Ground-state bootstrap of a loop of three Josephson junctions

Superconducting islands 1 and 2 and the ground, 0, are joined by the junctions 1–0, 1–2 (flux phase π) and 2–0. A junction of the default area, 1, has capacitance C and Josephson energy 10, in units of e²/2C. A further capacitance 2C joins each of 1–0 and 2–0. H = 4nᵀc⁻¹n + V, where c is the capacitance matrix in units of C, nⱼ = −i ∂/∂φⱼ counts Cooper pairs, with no cut-off, and
  V = −10 cos φ₁ − 10 cos φ₂ + 10 cos(φ₁ − φ₂).
Bound the ground energy E₀ on both sides.

Bounds, including derived ones, are rounded outwards (lower ones down, upper ones up). Gaps and growth factors come from the printed numbers, and keep two significant digits.

Here c = [4, −1; −1, 4], so the charging energy is (16n₁² + 8n₁n₂ + 16n₂²)/15. The ground state is invariant under (φ₁, φ₂) → (−φ₁, −φ₂) and (φ₁, φ₂) → (φ₂, φ₁). For an angle θ, write i[H, θ] = 2κm with [θ, m] = i, and V′ = i[m, V]. The stationarity of m sin tθ is the recursion 2κt⟨m cos tθ m⟩ = ⟨V′ sin tθ⟩ − ½κt³⟨cos tθ⟩. For instance, at t = 1:
  θ = φ₁: κ = 16/15, m = n₁ + 0.25n₂, V′ = 10 sin φ₁ + 2.5 sin φ₂ − 7.5 sin(φ₁ − φ₂)
    ⟨m cos θ m⟩ = (300 − 32⟨cos φ₁⟩ − 225⟨cos φ₂⟩ − 300⟨cos 2φ₁⟩ − 75⟨cos(φ₁ + φ₂)⟩ + 75⟨cos(φ₁ − φ₂)⟩ + 225⟨cos(2φ₁ − φ₂)⟩)/128
  θ = φ₁ − φ₂: κ = 1.6, m = 0.5n₁ − 0.5n₂, V′ = 5 sin φ₁ − 5 sin φ₂ − 10 sin(φ₁ − φ₂)
    ⟨m cos θ m⟩ = (−50 + 25⟨cos φ₁⟩ + 25⟨cos φ₂⟩ − 8⟨cos(φ₁ − φ₂)⟩ − 25⟨cos(2φ₁ − φ₂)⟩ − 25⟨cos(φ₁ − 2φ₂)⟩ + 50⟨cos(2φ₁ − 2φ₂)⟩)/32

For a real periodic F, H is the local energy ε = (H exp F)/exp F plus a positive form in the operators ∂ⱼ − ∂ⱼF. Take
  F = 1.7 cos φ₁ + 1.7 cos φ₂ − 1.6 cos(φ₁ − φ₂)
  ∂₁F = −1.7 sin φ₁ + 1.6 sin(φ₁ − φ₂)
  ∂₂F = −1.7 sin φ₂ − 1.6 sin(φ₁ − φ₂)
  ε = (−1924 − 2254 cos φ₁ − 2254 cos φ₂ + 578 cos 2φ₁ + 289 cos(φ₁ + φ₂) + 2501 cos(φ₁ − φ₂) + 578 cos 2φ₂ − 816 cos(2φ₁ − φ₂) − 816 cos(φ₁ − 2φ₂) + 768 cos(2φ₁ − 2φ₂))/375
A sum of squares proves ε ≥ −12.2, so E₀ ≥ −12.2. With more harmonics,
  F = 1.85 cos φ₁ + 1.85 cos φ₂ − 2.03 cos(φ₁ − φ₂) + 0.07 cos(2φ₁ − φ₂) + 0.07 cos(φ₁ − 2φ₂) − 0.09 cos(2φ₁ − 2φ₂)
  ε = (−262283 − 174412 cos φ₁ − 174412 cos φ₂ + 65860 cos 2φ₁ + 33686 cos(φ₁ + φ₂) + 178921 cos(φ₁ − φ₂) + 65860 cos 2φ₂ − 91475 cos(2φ₁ − φ₂) − 91475 cos(φ₁ − 2φ₂) + 9065 cos(3φ₁ − φ₂) + 107207 cos(2φ₁ − 2φ₂) + 9065 cos(φ₁ − 3φ₂) − 22779 cos(3φ₁ − 2φ₂) − 22779 cos(2φ₁ − 3φ₂) + 392 cos(4φ₁ − 2φ₂) + 22463 cos(3φ₁ − 3φ₂) + 392 cos(2φ₁ − 4φ₂) − 1134 cos(4φ₁ − 3φ₂) − 1134 cos(3φ₁ − 4φ₂) + 972 cos(4φ₁ − 4φ₂))/37500
Now ε ≥ −11.75, so E₀ ≥ −11.75.

At level L, an operator O combines products of up to L of V's exponentials, and of up to L − 1 with one nⱼ. Every state has ⟨O†O⟩ ≥ 0, and the ground state is stationary and has ⟨O†[H, O]⟩ ≥ 0 too. The least and greatest ⟨H⟩ that they allow bound E₀, by exactly checked semidefinite duals. The gap is from the lower bound to the best trial energy, relative to the zero-point energy, E₀ − min V ≈ 3.99.

L | operators | lower, from ⟨O†O⟩ alone | lower | upper | gap | seconds
1 | 9 | −12.22 | −11.91 | none | 0.22 | 0.09
2 | 33 | −11.14 | −11.046 | −10.11 | 0.0078 | 0.2
3 | 75 | −11.041 | −11.01502 | −10.74 | 6.3×10⁻⁵ | 1
4 | 135 | −11.0213 | −11.0147749 | −10.85 | 1.1×10⁻⁶ | 8

Trial states give E₀ ≤ −10.66 (a product state) and E₀ ≤ −11.0147706 (all |nⱼ| ≤ 15). With constraints left out at level 3:

restriction | lower | distance from the best trial energy grows by
no exponential multiplies an nⱼ | −11.095 | ×320
⟨O†[H, O]⟩ ≥ 0 only at level 2, stationarity kept | −11.0220 | ×29
no product of three exponentials | −11.0165 | ×6.9
no new operator uses φ₁ or φ₂ | −11.039 | ×97
no new operator uses φ₁ − φ₂ | −11.0200 | ×21

The constraints bound other means too. The last two columns are uncertified.

mean of | certified at level 3, with ⟨H⟩ ≤ the trial energy | an optimum of ⟨O†O⟩ ≥ 0 at level 1 | product state
cos φ₁ | [0.4614, 0.4647] | 0.47 | 0.50
cos(φ₁ − φ₂) | [−0.3529, −0.3462] | −0.40 | −0.27
n₁² | [0.880, 0.892] | 0.67 | 0.95
n₁n₂ | [−0.284, −0.272] | −0.30 | 0 within 10⁻⁴

With a flux phase of 0 on junction 1–2 instead, level 3 and a trial state put E₀ in [−24.11171, −24.11170], lower by at least 13.0. With a flux phase of π/2 on junction 1–2 instead, level 3 and a trial state put E₀ in [−20.51902, −20.51901], lower by at least 9.50. The harmonic approximation min V + ½Σω, with min V ≈ −15 and ω ≈ 3.65, 4.90, gives −10.725, which is provably too high.